Raising a 2-RDM bound without knowing the answer: 5 electrons in 7 orbitals of H₃C···H···BeH with H1 2.37 Å from C and 1.29 Å from Be

The reacting complex H₃C···H···BeH, with H1 2.37 Å from C and 1.29 Å from Be, in a straight line. Its heavy atoms lie along y. Bond lengths in Å: Be–H7 1.28. We keep 5 electrons in 7 delocalized ROHF/cc-pVDZ orbitals of the doublet, named by their main parts, and freeze the other 10. Filled in the mean field: 1 = σ(H1–Be) + σ(Be–H7), 2 = σ(H1–Be) − σ(Be–H7). Half filled: 3 = sp(C). Empty: 4 = px(Be), 5 = pz(Be), 6 = σ*(Be–H7) − σ*(H1–Be), 7 = σ*(Be–H7) + σ*(H1–Be).

H = Σ h_pq E_pq + ½ Σ (pq|rs)(E_pq E_rs − δ_qr E_ps), where E_pq = a_p†a_q + b_p†b_q, and a and b annihilate up and down electrons. Our bounds are for this finite model, defined by these rounded integrals, with h_pq = h_qp, (pq|rs) = (qp|rs) = (rs|pq) and all others zero. Repulsion integrals under 5 were replaced by their mean field. All energies are in millihartree.
h11 = −1715, h22 = −1699, h33 = −1119, h44 = −1285, h55 = −1285, h66 = −1168, h77 = −794, h12 = −55, h13 = 26, h16 = 64, h17 = −17, h23 = 28, h26 = 32, h27 = −60, h36 = 35, h37 = −10, h67 = 48
(11|11) = 392, (11|22) = 405, (11|33) = 179, (11|44) = 332, (11|55) = 332, (11|66) = 376, (11|77) = 401, (22|22) = 424, (22|33) = 184, (22|44) = 323, (22|55) = 323, (22|66) = 385, (22|77) = 419, (33|33) = 580, (33|44) = 155, (33|55) = 155, (33|66) = 178, (33|77) = 179, (44|44) = 365, (44|55) = 327, (44|66) = 327, (44|77) = 328, (55|55) = 365, (55|66) = 327, (55|77) = 328, (66|66) = 379, (66|77) = 397, (77|77) = 435
(12|12) = 165, (13|13) = 6, (14|14) = 43, (15|15) = 43, (16|16) = 64, (17|17) = 51, (23|23) = 7, (24|24) = 14, (25|25) = 14, (26|26) = 74, (27|27) = 70, (45|45) = 19, (46|46) = 46, (47|47) = 12, (56|56) = 46, (57|57) = 12, (67|67) = 129
(11|13) = −18, (11|16) = −34, (11|23) = −24, (11|27) = 26, (11|36) = −9, (11|37) = 5, (22|13) = −17, (22|16) = −53, (22|23) = −24, (22|27) = 41, (22|36) = −8, (33|12) = 58, (33|13) = 25, (33|16) = −16, (33|17) = 17, (33|23) = 33, (33|26) = −32, (33|27) = 14, (33|36) = 31, (33|37) = −9, (33|67) = −48, (44|13) = −18, (44|16) = 30, (44|23) = −19, (44|27) = −28, (44|36) = −13, (44|37) = 9, (55|13) = −18, (55|16) = 30, (55|23) = −19, (55|27) = −28, (55|36) = −13, (55|37) = 9, (66|13) = −16, (66|16) = −35, (66|23) = −21, (66|27) = 40, (66|36) = −9, (77|13) = −17, (77|16) = −52, (77|23) = −24, (77|27) = 47, (77|36) = −9
(12|13) = −11, (12|17) = 47, (12|26) = −91, (12|36) = 8, (12|67) = −135, (13|23) = 6, (13|26) = 5, (13|67) = 8, (14|34) = −6, (14|46) = 41, (15|35) = −6, (15|56) = 41, (16|27) = −62, (16|37) = 5, (17|26) = −55, (17|36) = 5, (17|67) = −57, (24|47) = −11, (25|57) = −11, (26|36) = −6, (26|67) = 88, (27|37) = −6, (34|46) = −6, (35|56) = −6, (36|67) = −7

We want a good lower bound on the energy E of the lowest doublet, and will compare with a trial state only at the end. The variational 2-RDM (two-electron reduced density matrix) lower bound, or bootstrap, is a semidefinite program. Its unknowns are the one- and two-body moments (expectation values), and it minimizes ⟨H⟩ under conditions that the true state meets. The moments that it finds, the minimizer, need not be those of any state. They can be taken real, and averaged over spin rotations and the changes of orbitals' signs that leave H unchanged. For an open shell, averaging over rotations makes the program smaller but the bound weaker. We start with the sum rules ⟨N⟩ = 5, ⟨E_pq N⟩ = 5⟨E_pq⟩ and ⟨S²⟩ = ¾, and with ⟨O†O⟩ ≥ 0 for every O that removes two electrons (the P condition), adds two (Q) or moves one (G). At each step we try further conditions, going on to larger ones, up to a limit, if none gains much. We shortlist them by their results, and from that list keep the cheapest that gains at least nine tenths as much as the best.

For orbital 1, say, α1 = a1†a1, β1 = b1†b1, α1′ = 1 − α1, n1 = E11, m1 = 2 − n1, S1 is its spin, and z1 and s1 project on zero and single occupation. Numbers are computed in floating point unless they are called proved. Proved bounds are rounded outwards. Unproved energies and gains can be off by 1 in their last digit, as we round them so that they add up. Working uses the printed numbers, an expectation value given without working uses the unrounded moments, and a 0 may be a small number rounded.

Step 1. P, Q and G give −5157.515. We show a few of the moments, rounded, in units of 10⁻⁴.
moment | meaning | minimizer
m2 | holes in orbital 2 | 277
n6 | electrons in orbital 6 | 269
m1 | holes in orbital 1 | 249
m2n6 | holes in orbital 2 times electrons in orbital 6 | 400
m1m2 | holes in orbital 1 times holes in orbital 2 | 286
m1n6 | holes in orbital 1 times electrons in orbital 6 | 271
S2·S3 | spin correlation of orbital 2 and sp(C) | −118
S6·S7 | spin correlation of orbital 6 and orbital 7 | −51
S3·S6 | spin correlation of sp(C) and orbital 6 | 47
E62² | a pair from orbital 2 to orbital 6 | −1629
E41² | a pair from orbital 1 to px(Be) | −1310
E51² | a pair from orbital 1 to pz(Be) | −1310

Erdahl's T2 condition is ⟨O†O + OO†⟩ ≥ 0 for any sum O of products of a creator followed by two annihilators. The three-body terms cancel. The negative eigenvalues of the whole T2 matrix, over spin orbitals, add up to −4562 in those units, with most weight on products of the orbitals 2†13 (5%), 1†23 (4%), 1†13 (4%) and 1†16 (4%).

To find the numbered tests, we scan thousands of simple inequalities at the minimizer, and pick a few that it breaks, favouring short ones with a large estimated gain.

(1) An orbital that is empty or doubly occupied acts as a spin ½ (Anderson's pseudospin), which adding a pair flips. W = ¼[(n1 − 1)(n2 − 1) + (E12² + E21²)] is a product of the pseudospins of orbitals 1 and 2. It is ¼ or −¾ if neither is singly occupied, and otherwise 0. So W ≤ ¼(1 − s2).
⟨¼(1 − s2) − W⟩ = ⟨¼ m1 + ½ z2 − ¼ m1m2 − ½ E21²⟩ = ¼(249) + ½(85) − ¼(286) − ½(105) = −19.25, which is impossible.

(2) The spin of orbital 7 can couple to orbital 1 only while that holds one electron, and S1·S7 is −¾ in a singlet and ¼ in a triplet. So S1·S7 ≤ ¼ s1.
⟨¼ s1 − S1·S7⟩ = ¼(12) − 10 = −7, which is impossible.

T2′ extends T2 by letting each of its two squares add its own single annihilators, on any of the same orbitals, to O. Braces limit O to some orbitals. Three sets in braces give the orbitals for each of O's three factors. Doublet or quartet limits O to that spin. We can ask that a few orbitals have a positive reduced density matrix, with only the electron numbers and spins that the other orbitals can complete. Its higher moments are new unknowns, shared with any other condition on those orbitals.
A condition's cost is its number of Lagrange multipliers: one for an equation or inequality, and r(r + 1)/2 for each spin block with r rows, which makes 3724 for P, Q and G. Its least eigenvalue is that of its matrix at the current minimizer, in the moments' units, with a row for each distinct product of operators. Its gain is the rise in the bound when we add it and solve again. A density matrix has a row for each allowed state. Higher moments are chosen to make the least eigenvalue as large as possible, even where kept conditions share them.
To search for good orbitals for a type of condition, we estimate the gains of many choices, solve with up to three of the most promising, and list the best. Other candidates may just take the orbitals of a numbered test. In all we solve with 15 conditions, and list 9.
condition | cost | least eigenvalue | gain
density matrix of {1,2} | 15 | −9.6 | 0.070
density matrix of {1,7} | 15 | −3.5 | 0.061
(1) for every choice of orbitals | 42 | – | 0.070
(2) for every choice of orbitals | 42 | – | 0.128
density matrix of {1,2,3} | 104 | −6.9 | 0.410
T2′ on {1,2}†{3}{1,2} | 115 | −80 | 0.227
quartet T2 on {1,2,6,7} | 300 | −32 | 0.963
T2 on {1,2}†{1,2}{2,6,7} | 308 | −30 | 0.599
quartet T2 on {1,2,7}†{1,3,6,7}{2,3,6,7} | 465 | −81 | 1.030
We keep quartet T2 on {1,2,6,7}, and the bound rises to −5156.552.

Step 2. From here on we mostly pick moments that have changed a lot, or that a test below depends on.
moment | meaning | last minimizer | minimizer
m2 | holes in orbital 2 | 277 | 265
n4n6 | electrons in px(Be) times electrons in orbital 6 | 80 | 57
S1·S3 | spin correlation of orbital 1 and sp(C) | 5 | −15
S3·S6 | spin correlation of sp(C) and orbital 6 | 47 | 0
E72² | a pair from orbital 2 to orbital 7 | −701 | −758

T1 is like T2, but for products of three annihilators. The negative eigenvalues of T1 add up to −482, led by 236 (21%), 237 (11%), 136 (10%) and 137 (7%). Those of T2 add up to −2662, led by 2†13 (5%), 1†23 (5%), 1†13 (4%) and 2†23 (4%).

(3) This tests the amplitude for moving an electron from orbital 1 to orbital 2 with the T2 operators u = b1†a2a3, v = b2†a1a3 and w = b2†a2a3, writing (u,v) for ⟨u†v + vu†⟩.
(u,u) = ⟨β1′α2α3 + β1α2′α3′⟩ = ⟨α2′ − β1′α2′ + β1′α3 − α2′α3⟩ = 132 − 64 + 55 − 92 = 31
(v,v) = ⟨α1β2′α3 + α1′β2α3′⟩ = ⟨α1′ − α1′β2′ − α1′α3 + β2′α3⟩ = 130 − 64 − 64 + 33 = 35
(w,w) = ⟨α2β2′α3 + α2′β2α3′⟩ = ⟨α2′ − α2′β2′ − α2′α3 + β2′α3⟩ = 132 − 73 − 92 + 33 = 0
(u,v) = ⟨−a2†b2†b1a1⟩ = −48
(u,w) = ⟨b2†b1α2′ − b2†b1α3⟩ = −1 − 22 = −23
(v,w) = ⟨−a2†a1 + a2†a1β2′ + a2†a1α3⟩ = −0 + (−1) + (−30) = −31
For O = u + v + w, (O,O) = 31 + 35 + 0 + 2(−48) + 2(−23) + 2(−31) = −138, which is impossible.

(4) X = α4 + α5 + β6 + β7 − α1′ takes integer values, so X(X − 1) ≥ 0.
⟨½X(X − 1)⟩ = ⟨α1′ − α1′α4 − α1′α5 − α1′β6 − α1′β7 + α4α5 + α4β6 + α4β7 + α5β6 + α5β7 + β6β7⟩ = 130 − 39 − 39 − 68 − 34 + 2 + 12 + 4 + 12 + 4 + 9 = −7, which is impossible.

We solve with 21 conditions, and list 12.
condition | cost | least eigenvalue | gain
(4) alone | 1 | – | 0.034
(3) with any coefficients | 6 | −46 | 0.024
quartet T2 on {1,2}†{1,3,6}{2,3,6} | 78 | −63 | 0.040
(3) for every choice of orbitals | 210 | – | 0.027
T2′ on {1,2}†{1,2}{1,2,3} | 274 | −63 | 0.059
quartet T2 on {1,2,3,6} | 300 | −64 | 0.060
quartet T2 on {1,2,7}†{1,3,6,7}{2,3,6,7} | 465 | −64 | 0.087
T2′ on {1,2,3} | 606 | −63 | 0.118
T2 on {1,2,7}†{2,6}{1,6,7} | 681 | −19 | 0.202
T1 on {1,2,3,6,7} | 875 | −34 | 0.411
density matrices of {1,2,6,7} and {1,4,5,6} | 1694 | −1.1 | 0.623
quartet T2 on {1,3,6,7}†{1,3,4,6,7}{2,3,4,6,7} | 1830 | −34 | 0.146
The last addition has cut the gain of quartet T2 on {1,2,7}†{1,3,6,7}{2,3,6,7} from 1.030 to 0.087. We keep the density matrices of {1,2,6,7} and {1,4,5,6}, and the bound rises to −5155.929.

Step 3.
moment | meaning | last minimizer | minimizer
m2 | holes in orbital 2 | 265 | 227
m1m2 | holes in orbital 1 times holes in orbital 2 | 230 | 97
S1·S2 | spin correlation of orbital 1 and orbital 2 | −19 | −49
S2·S3 | spin correlation of orbital 2 and sp(C) | −89 | −15
E21E76 | electrons from orbital 1 to orbital 2 and from orbital 6 to orbital 7 | 137 | 167

The negative eigenvalues of T1 add up to −242, led by 236 (17%), 237 (11%), 137 (10%) and 136 (9%). Those of T2 add up to −1030, led by 1†13 (8%), 2†23 (6%), 3†26 (5%) and 2†13 (4%).

(5) This tests the amplitude for moving an electron from orbital 1 to orbital 2 with the T2 operators u = b1†a1a3, v = b2†a2a3, w = b1†a2a3 and x = b2†a1a3.
(u,u) = ⟨α1β1′α3 + α1′β1α3′⟩ = ⟨α1′ − α1′β1′ − α1′α3 + β1′α3⟩ = 130 − 94 − 63 + 59 = 32
(v,v) = ⟨α2β2′α3 + α2′β2α3′⟩ = ⟨α2′ − α2′β2′ − α2′α3 + β2′α3⟩ = 114 − 77 − 60 + 50 = 27
(w,w) = ⟨β1′α2α3 + β1α2′α3′⟩ = ⟨α2′ − β1′α2′ + β1′α3 − α2′α3⟩ = 114 − 41 + 59 − 60 = 72
(x,x) = ⟨α1β2′α3 + α1′β2α3′⟩ = ⟨α1′ − α1′β2′ − α1′α3 + β2′α3⟩ = 130 − 41 − 63 + 50 = 76
(u,v) = ⟨−a1†b2†b1a2⟩ = −33
(u,w) = ⟨−a2†a1 + a2†a1β1′ + a2†a1α3⟩ = −(−2) + (−1) + (−21) = −20
(u,x) = ⟨b2†b1α1′ − b2†b1α3⟩ = −1 − 12 = −13
(v,w) = ⟨b2†b1α2′ − b2†b1α3⟩ = −1 − 12 = −13
(v,x) = ⟨−a2†a1 + a2†a1β2′ + a2†a1α3⟩ = −(−2) + (−1) + (−21) = −20
(w,x) = ⟨−a2†b2†b1a1⟩ = −48
For O = 2u + 2v + w + x, (O,O) = 4(32) + 4(27) + 72 + 76 + 8(−33) + 4(−20) + 4(−13) + 4(−13) + 4(−20) + 2(−48) = −240, which is impossible.

We solve with 17 conditions, and list 10.
condition | cost | least eigenvalue | gain
T2 on {1,2}†{3}{1,2} | 46 | −37 | 0.038
(5) for every choice of orbitals | 105 | – | 0.016
T2 on {1,2,6}†{1,3}{2,3,7} | 681 | −39 | 0.183
density matrix of {1,2,3,6} | 847 | −1.2 | 0.496
T1 on {1,2,3,6,7} | 875 | −26 | 0.307
T2′ on {1,2,3,6,7}†{1,2,3}{1,2,3} | 1660 | −40 | 0.311
T1 on {1,2,3,4,6,7} | 2695 | −26 | 0.316
T2′ on {1,2,3,6} | 2928 | −42 | 0.263
T2 on {1,2,3,6,7}†{1,2,3}{2,3,6,7} | 6085 | −42 | 0.366
all of T1 | 6958 | −27 | 0.423
We keep the density matrix of {1,2,3,6}, and the bound rises to −5155.433.

Step 4.
moment | meaning | last minimizer | minimizer
S2·S3 | spin correlation of orbital 2 and sp(C) | −15 | −3
S3·S6 | spin correlation of sp(C) and orbital 6 | 5 | −10
S3·S7 | spin correlation of sp(C) and orbital 7 | 16 | −1
E76 | an electron from orbital 6 to orbital 7 | −1 | 0
E72² | a pair from orbital 2 to orbital 7 | −705 | −713

The negative eigenvalues of T1 add up to −31, led by 233 (25%), 337 (12%), 237 (9%) and 127 (9%). Those of T2 add up to −256, led by 4†34 (7%), 5†35 (7%), 7†37 (6%) and 6†36 (6%).

We solve with 8 conditions, and list 6.
condition | cost | least eigenvalue | gain
density matrices of {2,3,5}, {3,4,5}, {3,5,6} and {3,6,7} | 416 | −0.82 | 0.045
T2′ on {1,3,6,7} | 2928 | −8.4 | 0.032
all of T1 | 6958 | −7.4 | 0.117
T2′ on {1,2,3,6,7}†{2,3,6,7}{1,2,3,6,7} | 9790 | −11 | 0.132
quartet T2 | 10878 | −7.2 | 0.062
T2′ on {1,2,3,4,6,7}†{2,3,6,7}{1,3,4,6,7} | 23271 | −11 | 0.132
We keep T2′ on {1,2,3,6,7}†{2,3,6,7}{1,2,3,6,7}, and the bound rises to −5155.301.

We stop here, as the conditions' gains have become small next to their total so far.

How much is still missing? The bound has risen by 2.214, while the sum of T2's negative eigenvalues, in units of 10⁻⁴, has gone from −4562 to −46. But that sum can't see what T2 itself misses, so a small one doesn't mean a small gap. To know, we need an upper bound.
A configuration lists the number of electrons in each orbital. The upper bound comes from a trial state, here the lowest doublet eigenvector, at −5155.195. Its main configurations, with their weights rounded down, are 2210000 97.6%, 1110011 0.65%, 2010020 0.56%, 0212000 0.28%, 0210200 0.28%, 0210020 0.23%. So the gap was 2.320 and is now 0.106, with 95% of it closed.

These four additions cost 12631. Leaving out each addition in turn would lose 0.000, 0.149, 0.071 and 0.132. So quartet T2 on {1,2,6,7} could now be dropped. For comparison, P, Q and G would leave 0.834 with all of T1 at a cost of 6958, or 0.038 with all of T2′ at a cost of 74781.

For the member of the multiplet with Sz = S, which S₊ annihilates, instead of the average over rotations, P, Q and G alone would cost 10675 and leave an energy gap of 1.485.

For the conditions that we kept, the Lagrange multipliers write H as a constant plus terms with nonnegative expectation values (a sum-of-squares certificate, too long to print). Rounding them and the trial state, checking in exact arithmetic and rounding the result outwards proves −5155.301 ≤ E ≤ −5155.195.
Evaluating the certificate in the trial state shows where the remaining gap is, rounded so as to add up: 0.011 in P, 0.026 in Q, 0.023 in G, 0.007 in the density matrices of {1,2,6,7} and {1,4,5,6}, 0.010 in the density matrix of {1,2,3,6} and 0.029 in T2′ on {1,2,3,6,7}†{2,3,6,7}{1,2,3,6,7}. The other condition has under 0.001.